Pairing of 24 active electrons in levels of a periodic 4×6 tight-binding lattice: quasi-spin bounds

Above three frozen levels, the model keeps three levels at ε = 0, 1, 2 (in model units), with room for Ω = 6, 2, 6 time-reversed pairs. All 24 electrons are paired (seniority 0). With p_j pairs in level j, and S₊ = Σ S_j₊ creating a pair in any state,
H = 2 p₂ + 4 p₃ − G S₊S₋, G = 0.15.
Bound the lowest energy E in this sector.

Bounds are rounded outwards (lower ones down, upper ones up), and the terms that go into them to the safe side. Gaps come from the printed numbers, unless stated otherwise.

The levels are quasi-spins 3, 1, 3, with S_j₊S_j₋ = p_j(Ω_j − p_j + 1). The Fermi sea p = (6, 2, 4) gives E ≤ 20 − 0.15·(6·1 + 2·1 + 4·3) = 17. The total quasi-spin is ≤ 7, so its Casimir gives S₊S₋ ≤ 12·3 = 36 and E ≥ 20 − 0.15·36 = 14.6. The state φ that attains 36 fills each level to 6/7, and has energy (6/7)·28 − 5.4 ≤ 18.600.

Schur complement. The state φ draws 12 of 14 places without replacement, so its energy variance is (12·2/13)·[104/14 − (28/14)²] ≤ 6.3297. Orthogonal to φ the quasi-spin is ≤ 6, so S₊S₋ ≤ 11·2 and H ≥ 20 − 0.15·22 = 16.7. The lower root of (18.6 − E)(16.7 − E) = 6.3297 gives E ≥ 14.960.

Two-level pieces. Write H as a sum of two pieces, each with one step of the spectrum and a share of G, so that E is at least the sum of their minima. With q pairs above level k, a piece is tridiagonal in q, for two quasi-spins that Perron–Frobenius makes maximal.
k | piece | quasi-spins | q | lowest ≥
1 | 2 q − 0.054 S₊S₋ | 3, 4 | 6 to 8 | 10.5853
2 | 2 q − 0.096 S₊S₋ | 4, 3 | 4 to 6 | 5.6764
Piece 1 has diagonal (10.704, 12.704, 14.92) and off-diagonal −0.054·(√84, √80). Shifted by −10.5853, its pivots are 0.119, 0.0551, 0.10 > 0.
Piece 2 has diagonal (6.08, 7.696, 9.696) and off-diagonal −0.096·(√80, √84). Shifted by −5.6764, its pivots are 0.404, 0.193, 0.0052 > 0.
Summing both, E ≥ 16.261.

Barta. No off-diagonal element of H is positive, so E is at least the least local energy Hψ/ψ of any ψ > 0. With the amplitude Π x_j^p_j on each placement of the 12 pairs, Hψ/ψ = Σ 2ε_j p_j − G[12 + (Σ p_j/x_j)(Σ (Ω_j − p_j) x_j)]. For x = 1, 0.6172, 0.2344, the five lowest of the 6 fillings p and the highest are
(4, 2, 6): 28 − 0.15·(12 + 32.83772·2) ≥ 16.3486
(6, 0, 6): 24 − 0.15·(12 + 31.59727·1.2344) ≥ 16.3494
(6, 2, 4): 20 − 0.15·(12 + 26.30529·0.4688) ≥ 16.3502
(5, 1, 6): 26 − 0.15·(12 + 32.21749·1.6172) ≥ 16.3846
(6, 1, 5): 22 − 0.15·(12 + 28.95128·0.8516) ≥ 16.5017
(5, 2, 5): 24 − 0.15·(12 + 29.5715·1.2344) ≥ 16.7245
So E ≥ 16.3486.

Cauchy–Schwarz. Here the hole ordering S₊S₋ = S₋S₊ + 10 does better. With weights w = 0.1857, 0.1054, 0.7089 of sum 1, S₋S₊ ≤ Σ S_j₋S_j₊/w_j, so H ≥ Σ f_j(p_j) − 1.5 with convex f_j:
f₁ = −(0.15/0.1857)(p + 1)(6 − p), increments −3.231, −1.616, 0, 1.616, 3.231, 4.847
f₂ = 2 p − (0.15/0.1054)(p + 1)(2 − p), increments 2.000, 4.846
f₃ = 4 p − (0.15/0.7089)(p + 1)(6 − p), increments 3.154, 3.577, 4.000, 4.423, 4.846, 5.270
The 12 smallest increments end at 4.846 (next: 4.847) and give p = (5, 2, 5), so E ≥ −4.8466 + 4 + 18.7304 − 1.5 ≥ 16.3838.

The projected BCS state (S₁₊ + 0.6 S₂₊ + 0.22 S₃₊)¹²|0⟩/12! has a squared norm of about 1.31×10⁻⁵, the t¹² coefficient of (1 + t)⁶ (1 + 0.36 t)² (1 + 0.0484 t)⁶. It has ⟨p⟩ ≈ 5.90, 1.91, 4.20 and, from unrounded values, Σ 2ε_j⟨p_j⟩ ≤ 20.595996 and ⟨S₊S₋⟩ ≥ 27.969546, so E ≤ 20.595996 − 0.15·27.969546 ≤ 16.40057. Barta's least and greatest local energies Hψ/ψ for a converged ψ > 0 (6 components, 10 ms) give 16.40004 ≤ E ≤ 16.40005, with ⟨p⟩ ≈ 5.90, 1.91, 4.19. That upper bound is a gain of 0.59995 on the sea, of which this projected state misses 0.087%.

The column G = 0.15 gives the gap from each lower bound above to 16.40005, as a share of that gain. The other two use their own gains, and retuned, unrounded bounds.
method | G = 0.0375 | G = 0.15 | G = 0.6 | time
Casimir | 1547% | 300% | 52% | <1 ms
Schur | 3728% | 240% | 6.5% | <1 ms
two-level pieces | 64% | 23% | 1.5% | 8 ms
Barta | 17% | 8.6% | 0.83% | 10 ms
Cauchy–Schwarz | 0.14% | 2.7% | 15% | 30 ms